Closed-form bounds for a C₂₂H₁₆ hydrocarbon with four hexagons in the Hubbard model

The molecule is C₂₂H₁₆, with the SMILES C=C1C=C2C=CC=CC2=C2C(=CC3=CC=CC=C3)C=CC=C12. Its 22 carbons, numbered in that order, have one π orbital each, and the 25 bonds are 1–2–…–18, 19–20–21–22, 2–22, 4–9, 10–22, 11–19 and 13–18. The Hamiltonian is H = −t Σ hᵢⱼ + U Σ nᵢ↑nᵢ↓, where hᵢⱼ = Σσ (c†ᵢσ cⱼσ + h.c.) hops along a bond. Here t = 1 and U = 4, so energies are in units of t.

We bracket E₀, the lowest energy of this finite lattice model with 22 π electrons, from the bond graph and its spectrum. Working figures are rounded, while bounds come from interval arithmetic.

Bounds are rounded outwards (lower ones down, upper ones up), and working figures to the nearest. Gaps and percentages come from the printed bounds.

The graph is bipartite, with the 11 atoms 1, 3, 5, 7, 9, 11, 13, 15, 17, 20 and 22 on one sublattice and 11 on the other, so by Lieb's theorem the ground state has spin 0. Its adjacency matrix A has no zero eigenvalues, and the eigenvalues are ±x, where y = x² solves y¹¹ − 25y¹⁰ + 265y⁹ − … − 4 = 0. So x = 2.50389, 2.15771, 1.96729, 1.73798, 1.37587, 1.28260, 1.14507, 1, 0.88040, 0.74360 and 0.08184. Dropping the repulsion gives E₀ ≥ −2Σx ≥ −29.753.

At half filling the repulsion equals 2Σ(nᵢ − 1)². Give each atom all of its repulsion and half of each hop. Its d neighbours act as one orbital with hopping √d/2, so that star's lowest energy is 1 − √(1 + d). With one of degree 1, 14 of degree 2 and seven of degree 3, E₀ ≥ −0.4143 − 14×0.7321 − 7×1.0000 = −17.6637.

Langer and Mattis's bound splits H − 22 by spin, into two copies of Tσ + Σsᵢ(nᵢσ − ½), where Tσ is one spin's hopping and sᵢ = 2nᵢ,−σ − 1 = ±1 is conserved. With s the diagonal matrix of those signs, each is at least −½tr√(A² + 1 − (As + sA)). Changing sign on one sublattice reverses only the last term, so by concavity it can be dropped:
E₀ ≥ 22 − tr√(A² + 1) ≈ 22 − 2(2.6962 + 2.3782 + 2.2069 + 2.0051 + 1.7009 + 1.6264 + 1.5203 + 1.4142 + 1.3323 + 1.2462 + 1.0033) = −16.2600, and the certified bound is E₀ ≥ −16.260.

For upper bounds, let the two spins fill the negative levels of −A with opposite staggered potentials ±Δ. At Δ = 1.5, with ω = √(x² + Δ²), each eigenvalue ±x contributes −x²/ω to the hopping energy and Δ/ω to the total staggered moment.

x | eigenvalues | ω | x²/ω | Δ/ω
2.50389 | 2 | 2.9188 | 2.1480 | 0.5139
2.15771 | 2 | 2.6279 | 1.7716 | 0.5708
1.96729 | 2 | 2.4739 | 1.5644 | 0.6063
1.73798 | 2 | 2.2958 | 1.3157 | 0.6534
1.37587 | 2 | 2.0354 | 0.9300 | 0.7370
1.28260 | 2 | 1.9736 | 0.8335 | 0.7600
1.14507 | 2 | 1.8871 | 0.6948 | 0.7949
1.00000 | 2 | 1.8028 | 0.5547 | 0.8320
0.88040 | 2 | 1.7393 | 0.4456 | 0.8624
0.74360 | 2 | 1.6742 | 0.3303 | 0.8960
0.08184 | 2 | 1.5022 | 0.0045 | 0.9985

The hopping energy is −21.1862, and the moment per atom is m = 0.74775. Each atom's double occupancy is (1 − mᵢ²)/4, and uneven moments only lower the total, so this spin-density wave's repulsion is at most 22(1 − m²) ≈ 9.6991, and E₀ ≤ −11.487. A self-consistent unrestricted determinant reaches −11.537, with |n↑ − n↓| = 0.88 (1), 0.78 (3, 12), 0.77 (5, 14, 18, 19, 21), 0.76 (6, 7, 8, 15, 16, 17, 20), 0.68 (9, 10, 11, 22) and 0.67 (2, 4, 13) on the atoms in brackets.

A product of singlets puts the six-electron ground state on the hexagons {4, 5, 6, 7, 8, 9}, {10, 11, 19, 20, 21, 22} and {13, 14, 15, 16, 17, 18} (at most −3.6687 each) and the two-electron one on 2–3 (2 − √8 = −0.8284), and leaves one electron on each of atoms 1 and 12. The other six bonds average to zero, so E₀ ≤ −11.834.

With the product of singlets, −16.260 ≤ E₀ ≤ −11.834, a gap of 37% of that state's binding energy from separate atoms. The ground state is also a trial state at any other U′, with energy E₀ + (U′ − 4)D, where D = Σ⟨nᵢ↑nᵢ↓⟩. Langer and Mattis's bound is −27.260 at U′ = 0.5 and −7.625 at U′ = 12, so (−7.625 + 11.834)/8 ≤ D ≤ (−11.834 + 27.260)/3.5. The mean double occupancy D/22 therefore lies between 0.023 and 0.201.